Frustrating spins 1/2 and 1 on a triangle of triangles

Sites 1…6 have spin s = 1/2; sites 7, 8, 9 have spin s = 1. H = Σ J Sᵢ·Sⱼ over 12 bonds:
J = 3 on 1–9, 6–7, 7–8, 8–9
J = 1 on 1–2, 1–3, 4–6, 5–6
J = x on 2–3, 3–4, 4–5, 7–9
As x rises from 0, bound the first point x* at which the ground state's total spin changes.

Bounds are rounded outwards (lower ones down, upper ones up), and the intercepts and slopes of the states' lines are rounded up. Percentages come from the printed bounds.

Write H = A + xB. For x ≤ 0, Lieb–Mattis applies to the sublattices {1,6,8} and {2,3,4,5,7,9}, of spins 2×1/2 + 1 = 2 and 4×1/2 + 2×1 = 4, so S = 2. Let E be the lowest energy with S = 2, and F that of the other 6 sectors. Certified diagonalization (<0.1 s) gives, at x = 0:
S | multiplets | energy ≥ | slope ⟨B⟩ ≤
0 | 43 | −14.613 | 0.770
1 | 102 | −14.699 | 1.034
2 | 105 | −14.844 | 1.560
3 | 69 | −11.874 | 1.611
4 | 30 | −6.999 | 1.717
5 | 8 | 0.106 | 1.751
The one sector left out has energy ≥ 9.999.

Split B into solvable pieces, with S(…) summing spins:
  0.5 S₃·S(2,4) ≥ −0.5×(1/2)×(1 + 1) = −0.5; likewise S₄·S(3,5)
  0.5 S₂·S₃ ≥ −0.5×(1/2)×(1/2 + 1) = −0.375; likewise S₄·S₅
  S₇·S₉ ≥ −1×(1 + 1) = −2
Pairs in several pieces get their full J: 2×0.5 = 1 on 2–3, 3–4 (and pairs equivalent by symmetry). So B ≥ −2×0.5 − 2×0.375 − 2 = −3.75. By Weyl, F ≥ −14.699 − 3.75x while E's state at x = 0 gives E ≤ −14.843 + 1.56x, so x* ≥ 0.144/5.31 ≥ 0.0271.

E and F are concave, so they lie above their chords and below their states' lines ⟨A⟩ + x⟨B⟩. The spin holds while one of E's lines is under F's chords, and has changed once one of F's lines is under E's chords. A coarse scan first finds the spin changed at x = 0.5, so start there.
x = 0.5: E ≥ −14.076 with line −14.83 + 1.511x, and F ≥ −14.879 (S = 0) with line −14.438 − 0.879x.
  −14.843 + 1.56x minus F's chord is −0.144 at 0 and 0.816 at 0.5, so x* ≥ 0.5×0.144/0.96 ≥ 0.075.
  −14.438 − 0.879x minus E's chord is 0.406 at 0 and −0.8015 at 0.5, so x* ≤ 0.5×0.406/1.2075 ≤ 0.169.
x = 0.1: E ≥ −14.688 with line −14.842 + 1.551x, and F ≥ −14.648 (S = 1) with line −14.648 + 0.015x.
  [0, 0.1] is safe: at worst, at 0.1, −14.687 < −14.648.
  −14.842 + 1.551x minus F's chord is −0.0389 at 0.1 and 0.8125 at 0.5, so x* ≥ 0.1 + 0.4×0.0389/0.8514 ≥ 0.1182.
  −14.648 + 0.015x minus E's chord is 0.0415 at 0.1 and −0.5645 at 0.5, so x* ≤ 0.1 + 0.4×0.0415/0.606 ≤ 0.1274.
x = 0.13: E ≥ −14.6413 with line −14.8424 + 1.5482x, and F ≥ −14.6484 (S = 1) with line −14.6386 − 0.0747x.
  −14.8424 + 1.5482x minus F's chord is −0.03958 at 0.1 and 0.007266 at 0.13, so x* ≥ 0.1 + 0.03×0.03958/0.046846 ≥ 0.1253.
  −14.6386 − 0.0747x minus E's chord is 0.04193 at 0.1 and −0.007011 at 0.13, so x* ≤ 0.1 + 0.03×0.04193/0.048941 ≤ 0.1258.

So 0.1253 ≤ x* ≤ 0.1258. The width is 0.40% of the lower end, and Weyl's bound reached 22% of that end. To first order in x, S = 1 would cross at (−14.699 + 14.844)/(1.56 − 1.034) ≈ 0.276. Classical spins start to cant near 0.270. Further diagonalization finds a ground state with S = 1 at x = 0.126; S = 0 at x = 0.5, 1, 1.5, 2 and 3; S = 1 at x = 5 and 10.